BC₄²⁸⁺ as a trigonal bipyramid: a lower bound from the local energy of a combination of Slater functions

An electron moves around these fixed nuclei, with positions (x, y, z) in bohr:
  1: charge 5 at (0.126, 0, 0)
  2: charge 6 at (−0.047, 0.1, 0)
  3: charge 6 at (−0.047, −0.1, 0)
  4: charge 6 at (0.011, 0, 0.164)
  5: charge 6 at (0.011, 0, −0.164)
E is the ground-state energy. In atomic units, without the constant repulsion between the nuclei, H = −∇²/2 + V, where V is the sum over the nuclei of −(charge)/(distance from the nucleus). Write Δ for ∇².
A variational calculation with many Gaussians gives E ≈ −142.5 (computed). The task is to prove a lower bound without a basis set.

Terms that are alike share a coefficient, and are written as sums:
  Σ is over all the nuclei
  Σ_A is over nucleus 1
  Σ_C is over nuclei 4 and 5
  Σ_K is over the pairs (1, 2) and (1, 3), 0.20 apart
  Σ_L is over the pairs (1, 4) and (1, 5), 0.20 apart
  Σ_M is over the pair (2, 3), 0.20 apart
  Σ_N is over the pairs (2, 4), (2, 5), (3, 4) and (3, 5), 0.20 apart
  Σ_T is over the triple (1, 2, 3)
  Σ_U is over the triples (1, 2, 4), (1, 2, 5), (1, 3, 4) and (1, 3, 5)
Inside a sum, a, b and d are the electron's distances from the first, second and third nucleus. So |∇a| = 1 and Δa = 2/a, and c = ∇a·∇b is the cosine of the angle between the directions to the two nuclei. Also r² = x² + y² + z².

For a positive function P, which may have cusps but no kink across a surface, the local energy of φ = P is
  W = Hφ/φ = V − ΔP/(2P).
For any state ψ, integration by parts gives ⟨ψ|H − W|ψ⟩ = ∫|∇ψ − ψ∇φ/φ|²/2 ≥ 0, so E ≥ inf W (Barta's inequality). If P is a linear combination of fixed functions, W ≥ a given bound is one linear constraint on the coefficients for each point, so the best bound comes from linear programs, and needs no integrals. Only a few constraints are active. Adding a multiple of f to P changes W at the rate ((V − W)f − Δf/2)/P. The sum of these rates, weighted by the active constraints' Lagrange multipliers, is the rate at which the best bound starts to change, so it gives the coefficient's sign. The exception is an f that outgrows P far away, as a negative coefficient would then make P negative. Limits are for ε → 0⁺. Where W diverges, the constraint is that its leading coefficient is not negative, and the rates are those of that coefficient. The rates use the printed coefficients. Multipliers and optimized values are only computed. The multipliers add up to 1, apart from those where W diverges, and negligible ones are left out. “Proved” means that P > 0 and W ≥ the bound were verified for all configurations by interval arithmetic on boxes, with 1/r as a coordinate far away, and with each pole bounded through its coefficient. Proved bounds are rounded down, and the gaps and their percentages come from the bounds and E as printed.

Far away, W tends to −k²/2 if P falls off as exp(−kr), so the bound can only approach E if k ≤ √(−2E) ≈ 16.9. Start with equal orbitals on all the nuclei, P = Σ(exp(−16a)). At a nucleus, W has a pole with coefficient 16/P minus the charge. For one nucleus of each kind:
  nucleus 1: P ≈ 1.163, coefficient 8.758
  nucleus 2: P ≈ 1.162, coefficient 7.769
  nucleus 4: P ≈ 1.127, coefficient 8.197
No pole is negative, and E ≥ −220 is proved, which leaves a gap of 78 to the computed E. W is lowest at (0.01, 0, 0), 0.12 from nuclei 1, 2 and 3, which is constraint (1).

Each new term comes from a scan of simple ones, with exponents and constants sized from the variational calculation. Every candidate in turn is added, with all the coefficients roughly optimized, and is set aside if that fails or makes them very large. One of the rest is picked by how close its bound comes to the computed E, with a penalty for a long formula. The other candidates shown are sampled afterwards, favouring those that gain, but leaving out any that beat it or nearly tie. Pairs of the candidates shown are tried too, though some may be skipped. A pair is kept only if it looks clearly better than those tried that include the term picked and have no tiny coefficient. The search also tries dropping a term that it added earlier. These tries are reported only when they are adopted.

Round 1. About 120 candidates are tried for a term βf, including these:
  f = Σ_L(exp(−8a − 16b)), Δf = Σ_L((−16/a − 32/b + 320 + 256c) exp(−8a − 16b)).
  f = Σ_A(a² exp(−16a)), Δf = Σ_A((6 − 96a + 256a²) exp(−16a)). It outgrows P far away, so β ≥ 0.
  f = Σ_L((a − b)² exp(−8a − 8b)), Δf = Σ_L((4(a − b)/a − 16(a − b)²/a − 4(a − b)/b − 16(a − b)²/b + 4(1 − c) + 128(1 + c)(a − b)²) exp(−8a − 8b)).
  f = exp(−16√(0.02 + r²)), Δf = (256r²/(0.02 + r²) + 16r²/((0.02 + r²)√(0.02 + r²)) − 48/√(0.02 + r²)) exp(−16√(0.02 + r²)).
With all the coefficients optimized again:
  f | rate at (1) | best β | bound
  Σ_L(exp(−8a − 16b)) | 0.44 | no gain (meaning under about 1% of what is left to gain)
  Σ_A(a² exp(−16a)) | 0.21 | 93 | −205
  Σ_L((a − b)² exp(−8a − 8b)) | −0.56 | −44 | −197
  exp(−16√(0.02 + r²)) | 28 | 17 | −162
Keep exp(−16√(0.02 + r²)), so that P = Σ(exp(−16a)) + β exp(−16√(0.02 + r²)).
With β = 17, E ≥ −161.7 is proved, which leaves a gap of 19.
At the optimum, the active constraint is:
  (1) (0.077, 0, 0.121), 0.079 from nucleus 4: multiplier 1

Round 2. About 120 candidates are tried for a term γf, including these:
  f = z² exp(−16√(0.02 + r²))/(0.02 + r²), Δf = (2/(0.02 + r²) − 112z²/((0.02 + r²)√(0.02 + r²)) − 14z²/(0.02 + r²)² + 256r²z²/(0.02 + r²)² + 80r²z²/((0.02 + r²)²√(0.02 + r²)) + 8r²z²/(0.02 + r²)³) exp(−16√(0.02 + r²)).
  f = exp(−30√(0.02 + r²)), Δf = (900r²/(0.02 + r²) + 30r²/((0.02 + r²)√(0.02 + r²)) − 90/√(0.02 + r²)) exp(−30√(0.02 + r²)).
  f = Σ_N(a exp(−16b)), Δf = Σ_N((2/a − 32a/b + 256a − 32c) exp(−16b)). It outgrows P far away, so γ ≥ 0.
  f = Σ_K(exp(−8a − 8b)), Δf = Σ_K((−16/a − 16/b + 128 + 128c) exp(−8a − 8b)).
With all the coefficients optimized again:
  f | rate at (1) | best γ | bound
  z² exp(−16√(0.02 + r²))/(0.02 + r²) | 1.6 | 5.2 | −155.5
  exp(−30√(0.02 + r²)) | −0.15 | −48 | −157.1
  Σ_N(a exp(−16b)) | 2.9 | 0.32 | −160.9
  Σ_K(exp(−8a − 8b)) | −2.1 | −0.79 | −160.4
Keep z² exp(−16√(0.02 + r²))/(0.02 + r²), so that P = Σ(exp(−16a)) + β exp(−16√(0.02 + r²)) + γz² exp(−16√(0.02 + r²))/(0.02 + r²).
With γ = 5 and β = 16, E ≥ −155.7 is proved, which leaves a gap of 13.
At the optimum, the active constraints are:
  (1) (0.13, 0, 0.13), 0.12 from nucleus 4: multiplier 0.52
  (2) (0.11, 0.16, 0), 0.16 from nucleus 1: multiplier 0.35
  (3) (−0.027, 0.074, 0), 0.033 from nucleus 2: multiplier 0.13

Round 3. So far k = 16. Try other values in P = Σ(exp(−ka)) + β exp(−k√(0.02 + r²)) + γz² exp(−k√(0.02 + r²))/(0.02 + r²), optimizing the coefficients for each:
  k = 12: −168.1
  k = 13: −162.4
  k = 14: −157.4
  k = 15: −154.4
  k = 16: −155.5
Keep k = 15, so that P = Σ(exp(−15a)) + β exp(−15√(0.02 + r²)) + γz² exp(−15√(0.02 + r²))/(0.02 + r²).
With γ = 3 and β = 10, E ≥ −154.6 is proved, which leaves a gap of 12.
At the optimum, the active constraints are:
  (1) (0.09, 0, 0.11), 0.096 from nucleus 4: multiplier 0.55
  (2) (−0.008, 0.077, 0), 0.045 from nucleus 2: multiplier 0.45

Round 4. About 120 candidates are tried for a term δf, including these:
  f = Σ_C(a³ exp(−15a)), Δf = Σ_C((12a − 120a² + 225a³) exp(−15a)). It outgrows P far away, so δ ≥ 0.
  f = Σ_L((b − a) exp(−15b)), Δf = Σ_L((−2/a + 2/b − 60 + 30a/b − 225a + 225b + 30c) exp(−15b)).
  f = Σ_M((a + b)² exp(−7.5a − 7.5b)), Δf = Σ_M((4(a + b)/a − 15(a + b)²/a + 4(a + b)/b − 15(a + b)²/b + 4(1 + c) − 60(1 + c)(a + b) + 112.5(1 + c)(a + b)²) exp(−7.5a − 7.5b)). It outgrows P far away, so δ ≥ 0.
  f = Σ_L((a − b) exp(−15a)), Δf = Σ_L((2/a − 2/b − 60 + 30b/a + 225a − 225b + 30c) exp(−15a)).
  f = Σ_L((a − b)² exp(−7.5a − 7.5b)), Δf = Σ_L((4(a − b)/a − 15(a − b)²/a − 4(a − b)/b − 15(a − b)²/b + 4(1 − c) + 112.5(1 + c)(a − b)²) exp(−7.5a − 7.5b)).
With all the coefficients optimized again:
  f | rates at (1), (2) | weighted sum | best δ | bound
  Σ_C(a³ exp(−15a)) | −0.036, −0.034 | −0.035 | no gain
  Σ_L((b − a) exp(−15b)) | 5.5, 0.59 | 3.3 | 0.78 | −152.7
  Σ_M((a + b)² exp(−7.5a − 7.5b)) | 0.014, −0.67 | −0.29 | no gain
  Σ_L((a − b) exp(−15a)) | 4.7, 1.5 | 3.3 | 0.89 | −152.3
  Σ_L((a − b)² exp(−7.5a − 7.5b)) | −0.66, −0.13 | −0.42 | −10 | −152.4
Keep Σ_L((a − b) exp(−15a)), so that P = Σ(exp(−15a)) + β exp(−15√(0.02 + r²)) + γz² exp(−15√(0.02 + r²))/(0.02 + r²) + δ Σ_L((a − b) exp(−15a)).
With δ = 0.9, γ = 2.6 and β = 9.5, E ≥ −152.5 is proved, which leaves a gap of 10.
At the optimum, the active constraints are:
  (1) (−0.02, 0.09, 0.1), 0.10 from nucleus 2: multiplier 0.57
  (2) (−0.01, 0.075, 0), 0.045 from nucleus 2: multiplier 0.39
  (3) (0.09, 0, 0), 0.036 from nucleus 1: multiplier 0.04

Round 5. About 120 candidates are tried for a term ηf, including these:
  f = Σ_K((a + b) exp(−7.5a − 7.5b)), Δf = Σ_K((2/a − 15(a + b)/a + 2/b − 15(a + b)/b − 30(1 + c) + 112.5(1 + c)(a + b)) exp(−7.5a − 7.5b)). It outgrows P far away, so η ≥ 0.
  f = Σ_N((b − a) exp(−15b)), Δf = Σ_N((−2/a + 2/b − 60 + 30a/b − 225a + 225b + 30c) exp(−15b)).
  f = Σ_K(exp(−15a − 7.5b)), Δf = Σ_K((−30/a − 15/b + 281.25 + 225c) exp(−15a − 7.5b)).
  f = Σ_T(exp(−5a − 5b − 5d)).
  f = Σ_N(exp(−15a)/(0.1 + b)), Δf = Σ_N((−30/(a(0.1 + b)) + 225/(0.1 + b) − 2/(b(0.1 + b)²) + 30c/(0.1 + b)² + 2/(0.1 + b)³) exp(−15a)).
  f = Σ_L((a − b)² exp(−7.5a − 7.5b)).
  f = Σ_M((a − b)² exp(−7.5a − 7.5b)), Δf = Σ_M((4(a − b)/a − 15(a − b)²/a − 4(a − b)/b − 15(a − b)²/b + 4(1 − c) + 112.5(1 + c)(a − b)²) exp(−7.5a − 7.5b)).
With all the coefficients optimized again:
  f | rates at (1), (2), (3) | weighted sum | best η | bound
  Σ_K((a + b) exp(−7.5a − 7.5b)) | 0.40, −2.3, −1.8 | −0.74 | no gain
  Σ_N((b − a) exp(−15b)) | 5.5, 2.1, 1.4 | 4.0 | 0.89 | −150.5
  Σ_K(exp(−15a − 7.5b)) | −2.4, 2.8, 63 | 2.2 | 0.11 | −152.1
  Σ_T(exp(−5a − 5b − 5d)) | −0.19, 4.3, 7.2 | 1.9 | 1.6 | −150.7
  Σ_N(exp(−15a)/(0.1 + b)) | 21, 250, −120 | 100 | 0.0079 | −151.7
  Σ_L((a − b)² exp(−7.5a − 7.5b)) | −0.099, −0.14, 1.5 | −0.051 | −6.2 | −152.2
  Σ_M((a − b)² exp(−7.5a − 7.5b)) | −0.012, 0.32, −0.074 | 0.12 | 10 | −151.7
Keep Σ_N((b − a) exp(−15b)), so that P = Σ(exp(−15a)) + β exp(−15√(0.02 + r²)) + γz² exp(−15√(0.02 + r²))/(0.02 + r²) + δ Σ_L((a − b) exp(−15a)) + η Σ_N((b − a) exp(−15b)).
With η = 0.9, δ = 1.1, γ = 1.4 and β = 7.8, E ≥ −150.5 is proved, which leaves a gap of 8.0.
At the optimum, the active constraints are:
  (1) (0.06, 0.12, 0), 0.11 from nucleus 2: multiplier 0.51
  (2) (0.074, 0, 0.127), 0.073 from nucleus 4: multiplier 0.42
  (3) (0.098, 0, 0), 0.028 from nucleus 1: multiplier 0.07

Round 6. About 120 candidates are tried for a term ζf, including these:
  f = Σ_K((b² − a²) exp(−30b)), Δf = Σ_K((60a²/b − 180b − 900a² + 120ac + 900b²) exp(−30b)).
  f = Σ_L(exp(−3a − 12b)), Δf = Σ_L((−6/a − 24/b + 153 + 72c) exp(−3a − 12b)).
  f = Σ_N(exp(−7.5a − 15b)), Δf = Σ_N((−15/a − 30/b + 281.25 + 225c) exp(−7.5a − 15b)).
  f = Σ_U(exp(−5a − 5b − 5d)).
With all the coefficients optimized again:
  f | rates at (1), (2), (3) | weighted sum | best ζ | bound
  Σ_K((b² − a²) exp(−30b)) | 0.47, 0.0082, −0.011 | 0.24 | 5.0 | −149.8
  Σ_L(exp(−3a − 12b)) | −4.4, 27, −7.6 | 8.6 | 0.22 | −149.1
  Σ_N(exp(−7.5a − 15b)) | −4.9, 4.3, −11 | −1.5 | no gain
  Σ_U(exp(−5a − 5b − 5d)) | 6.3, 9.5, 26 | 9.0 | 0.29 | −148.7
Keep Σ_U(exp(−5a − 5b − 5d)), so that P = Σ(exp(−15a)) + β exp(−15√(0.02 + r²)) + γz² exp(−15√(0.02 + r²))/(0.02 + r²) + δ Σ_L((a − b) exp(−15a)) + η Σ_N((b − a) exp(−15b)) + ζ Σ_U(exp(−5a − 5b − 5d)).
With ζ = 0.3, η = 0.9, δ = 1.09, γ = 1.6 and β = 8.4, E ≥ −148.9 is proved, which leaves a gap of 6.4.
At the optimum, the active constraints are:
  (1) (−0.09, 0.05, 0), 0.066 from nucleus 2: multiplier 0.36
  (2) (−0.021, 0.103, 0.098), 0.10 from nucleus 2: multiplier 0.33
  (3) (0.065, 0, 0.139), 0.060 from nucleus 4: multiplier 0.23
  (4) (0.05, 0.13, 0), 0.10 from nucleus 2: multiplier 0.08
  (5) (0.126 + ε, 0, 0), on nucleus 1: the coefficient of 1/ε in W, multiplier 0.35

Round 7. About 120 candidates are tried for a term κf, including these:
  f = Σ_K(b² exp(−15a)), Δf = Σ_K((6 − 30b²/a + 225b² − 60bc) exp(−15a)). It outgrows P far away, so κ ≥ 0.
  f = Σ_M(exp(−7.5a − 7.5b)/(a + b)), Δf = Σ_M((−15/(a(a + b)) − 15/(b(a + b)) + 112.5(1 + c)/(a + b) − 2/(a(a + b)²) − 2/(b(a + b)²) + 30(1 + c)/(a + b)² + 4(1 + c)/(a + b)³) exp(−7.5a − 7.5b)).
  f = Σ_K(exp(−7.5a − 7.5b)), Δf = Σ_K((−15/a − 15/b + 112.5(1 + c)) exp(−7.5a − 7.5b)).
  f = Σ_N((a² − b²) exp(−30a)), Δf = Σ_N((−180a + 60b²/a + 900a² − 900b² + 120bc) exp(−30a)).
  f = Σ_M(exp(−7.5a − 7.5b)), Δf = Σ_M((−15/a − 15/b + 112.5(1 + c)) exp(−7.5a − 7.5b)).
  f = Σ_A(a exp(−15a)), Δf = Σ_A((2/a − 60 + 225a) exp(−15a)). It outgrows P far away, so κ ≥ 0.
With all the coefficients optimized again:
  f | rates at (1), (2), (3), (4), (5) | weighted sum | best κ | bound
  Σ_K(b² exp(−15a)) | −0.16, −0.26, −0.77, −0.55, 0.56 | −0.17 | no gain
  Σ_M(exp(−7.5a − 7.5b)/(a + b)) | 78, −15, −14, −15, −0.44 | 19 | 0.013 | −148.6
  Σ_K(exp(−7.5a − 7.5b)) | −2.8, −1.2, −7.8, 7.3, 0.79 | −2.3 | −0.19 | −148.5
  Σ_N((a² − b²) exp(−30a)) | 1.0, 0.77, 0.065, 0.80, 0.0000068 | 0.69 | 2.1 | −147.4
  Σ_M(exp(−7.5a − 7.5b)) | 10, −0.51, −3.5, −0.96, −0.18 | 2.5 | 0.44 | −148.3
  Σ_A(a exp(−15a)) | −0.37, −0.19, −0.34, 0.31, −0.71 | −0.50 | no gain
Keep Σ_N((a² − b²) exp(−30a)), so that P = Σ(exp(−15a)) + β exp(−15√(0.02 + r²)) + γz² exp(−15√(0.02 + r²))/(0.02 + r²) + δ Σ_L((a − b) exp(−15a)) + η Σ_N((b − a) exp(−15b)) + ζ Σ_U(exp(−5a − 5b − 5d)) + κ Σ_N((a² − b²) exp(−30a)).
With κ = 2.1, ζ = 0.4, η = 0.87, δ = 1.1, γ = 1.6 and β = 8.2, E ≥ −147.6 is proved, which leaves a gap of 5.1.

So far, P = Σ(exp(−15a)) + 8.2 exp(−15√(0.02 + r²)) + 1.6z² exp(−15√(0.02 + r²))/(0.02 + r²) + 1.1 Σ_L((a − b) exp(−15a)) + 0.87 Σ_N((b − a) exp(−15b)) + 0.4 Σ_U(exp(−5a − 5b − 5d)) + 2.1 Σ_N((a² − b²) exp(−30a))
gives E ≥ −147.6. The gap is 3.6% of the binding energy, −E.

The search went further. Those steps are left out, as each gained little or was not proved, but they did lead to a better bound. The best one proved is E ≥ −146.8, which leaves a gap of 4.3, and comes from
  P = Σ(exp(−15a)) + 7.5 exp(−15√(0.02 + r²)) + 1.15z² exp(−15√(0.02 + r²))/(0.02 + r²) + 1.15 Σ_L((a − b) exp(−15a)) + 0.9 Σ_N((b − a) exp(−15b)) + 0.3 Σ_U(exp(−5a − 5b − 5d)) + 2.4 Σ_N((a² − b²) exp(−30a)) − 6 exp(−30√(0.02 + r²)).